Confining the equilibrium size of ¹A₁ in two electrons on three charges 5/4 (isosceles triangle with apex angle 90°)

Two electrons move in the continuum around fixed point charges: X(1) and X(3) are each a distance R from X(2), at an angle of 90°. In atomic units Ĥ = h₁ + h₂ + 1/r₁₂ + C/R, with h = −∇²/2 − (5/4)/r_X(1) − (5/4)/r_X(2) − (5/4)/r_X(3). Here C/R is the centres' exact repulsion, so C is 2·(25/16)/1 + (25/16)/1.414 ≈ 4.230. The point group is C2v, with X(1) at (0, 0.71, −0.24)R, X(2) at (0, 0, 0.47)R and X(3) at (0, −0.71, −0.24)R. E(R) is the lowest level in ¹A₁ (totally symmetric). Where is its minimum, with the shape held fixed?

Bounds are rounded outwards (lower ones down, upper ones up), C is rounded down in the bound for small R, and each chord's constant term comes from its rounded slope. Gaps and percentages come from the printed numbers, and the gaps are rounded up.

At each size, h is replaced by certified lower bounds on its levels, and 1/r₁₂ by the smaller (Q r₁₂ Q)⁻¹ on a set Q of orbital pairs. That is Bazley's lower bound on E, and it also gives a ρ below the next level. A normalized ψ of K correlated Gaussians gives the upper bound λ, with residual r = (Ĥ − λ)ψ. For a shift c that makes Ĥ + c positive, (Ĥ − E)(Ĥ − ρ)/(Ĥ + c) ≥ 0. This weighted form of Temple's inequality puts E within the gap μ(ρ + c)/(ρ − λ) of λ, for a certified μ ≥ ⟨r|(Ĥ + c)⁻¹|r⟩, rounded up far enough to cover the rounding of λ. An uncertified scan with a small basis locates the well and guides the choice of sizes. At R = 1.66, where ρ = −0.819 and c = 4.552:

K | λ | weighted gap
8 | −1.636 | 0.0278·3.733/0.817 ≤ 0.128
16 | −1.6461 | 0.00627·3.733/0.8271 ≤ 0.0283
32 | −1.64829 | 0.00108·3.733/0.82929 ≤ 0.00487
64 | −1.648650 | 0.000124·3.733/0.829650 ≤ 0.000558
128 | −1.6486898 | 1.33×10⁻⁵·3.733/0.8296898 ≤ 0.0000599
256 | −1.64869396 | 1.76×10⁻⁶·3.733/0.82969396 ≤ 0.00000792

The well's lowest upper bound is U = −1.64869396, at R = 1.66. Other sizes, each with its own c, can do with fewer Gaussians where they lie well above that:

R | Bazley | ρ | K | λ | weighted gap | best lower bound L | seconds
0.9 | −1.3104 | 0.277 | 16 | −1.2578 | 0.00481·6.178/1.5348 ≤ 0.0194 | −1.2772 | 7.2
1.4 | −1.6586 | −0.611 | 64 | −1.627631 | 0.000101·4.568/1.016631 ≤ 0.000454 | −1.628085 | 12
1.58 | −1.6731 | −0.763 | 128 | −1.6471585 | 1.25×10⁻⁵·3.86/0.8841585 ≤ 0.0000546 | −1.6472131 | 22
1.635 | −1.6733 | −0.802 | 256 | −1.64857222 | 1.87×10⁻⁶·3.711/0.84657222 ≤ 0.00000820 | −1.64858042 | 61
1.65 | −1.6733 | −0.812 | 256 | −1.64868123 | 1.69×10⁻⁶·3.725/0.83668123 ≤ 0.00000753 | −1.64868876 | 64
1.66 | −1.6735 | −0.819 | 256 | −1.64869396 | 1.76×10⁻⁶·3.733/0.82969396 ≤ 0.00000792 | −1.64870188 | 66
1.666 | −1.6728 | −0.823 | 256 | −1.64867943 | 1.66×10⁻⁶·3.739/0.82567943 ≤ 0.00000752 | −1.64868695 | 67
1.682 | −1.6724 | −0.833 | 256 | −1.64856216 | 1.59×10⁻⁶·3.753/0.81556216 ≤ 0.00000732 | −1.64856948 | 68
1.74 | −1.6707 | −0.870 | 128 | −1.6472580 | 1.34×10⁻⁵·3.6/0.7772580 ≤ 0.0000621 | −1.6473201 | 19
1.95 | −1.6525 | −0.977 | 64 | −1.634138 | 0.000150·3.554/0.657138 ≤ 0.000812 | −1.634950 | 9.2
2.7 | −1.5650 | −1.211 | 32 | −1.5549 | 0.00138·3.323/0.3439 ≤ 0.0134 | −1.5650 | 6.1
4.5 | −1.4676 | −1.401 | 8 | −1.447 | 0.0314·3.36/0.046 ≤ 2.294 | −1.4676 | 4.8
5 | −1.4655 | −1.425 | 128 | −1.462599 | 8.60×10⁻⁶·3.43/0.037599 ≤ 0.000785 | −1.463384 | 20
5.3 | −1.4664 | −1.435 | 16 | −1.4609 | 0.00520·3.467/0.0259 ≤ 0.6961 | −1.4664 | 5.8
8 | −1.4905 | −1.482 | 8 | −1.479 | no bound | −1.4905 | 5.0

Scaling lengths by R turns R²Ĥ into a kinetic energy plus R times a fixed potential, so R²E is concave and lies above its chords. Between sizes a and b, R²(E − U) is therefore at least its own chord less |U|(R − a)(b − R). Give each size with L > U the reach w = R√((L − U)/|U|), rounded down. By Cauchy–Schwarz, E stays above U between two sizes whose reaches add up to more than the step between them:

R | L − U | w | w + next w, against the step
0.9 | 0.37149396 | 0.427 | 0.583 > 0.5
1.4 | 0.02060896 | 0.156 | 0.2033 > 0.18
1.58 | 0.00148086 | 0.0473 | 0.0608 > 0.055
1.635 | 0.00011354 | 0.0135 | 0.01643 > 0.015
1.65 | 0.00000520 | 0.00293 | —
1.66 | −0.00000792 | no reach | —
1.666 | 0.00000701 | 0.00343 | 0.01803 > 0.016
1.682 | 0.00012448 | 0.0146 | 0.0648 > 0.058
1.74 | 0.00137386 | 0.0502 | 0.2282 > 0.21
1.95 | 0.01374396 | 0.178 | 0.786 > 0.75
2.7 | 0.08369396 | 0.608 | 2.098 > 1.8
4.5 | 0.18109396 | 1.49 | 3.16 > 0.5
5 | 0.18530996 | 1.67 | 3.43 > 0.3
5.3 | 0.18229396 | 1.76 | 4.23 > 2.7
8 | 0.15819396 | 2.47 | —

For small R, uniting the centres and dropping the electrons' repulsion (1s², charge 15/4) gives E ≥ −14.0625 + 4.2298/R, which is at least 0.03 up to R = 0.3. Its reach there is 0.302, and 0.729 > 0.6 joins it to R = 0.9. Over R ≤ 8, then, E is lowest between R = 1.65 and 1.666 (±0.48%), which proves a local minimum. The chords there, rounded down to R²E ≥ 4.52172384 − 5.46077515R and 4.54811917 − 5.47667595R, keep E above −1.6487112 and −1.6487024, so that minimum is in [−1.6487112, −1.64869396]. E is at least −1.463384 at R = 5 and down to −1.479 or less at 8, so a barrier separates the well from the latter size. Scaling a trial function of kinetic energy T from its own size a gives E(R) ≤ T(a/R)² + (λ − T)(a/R). That is weakest between R = 2.7 and 4.5, where T = 1.2816 and 1.4025, and keeps E below −1.389 all the way. So the barrier is between 0.18530996 and 0.2597112 high. The minimum is between 0.08619396 and 0.0862112 below separated centres with one 1s electron on a charge 5/4 and one 1s electron on another charge 5/4 (−25/32 − 25/32 = −1.5625), a depth known to ±0.010%. Other ways of breaking up, or of changing shape, may lie lower. Bazley's bounds alone first exceed U at R = 0.9 and 2.7, going outwards.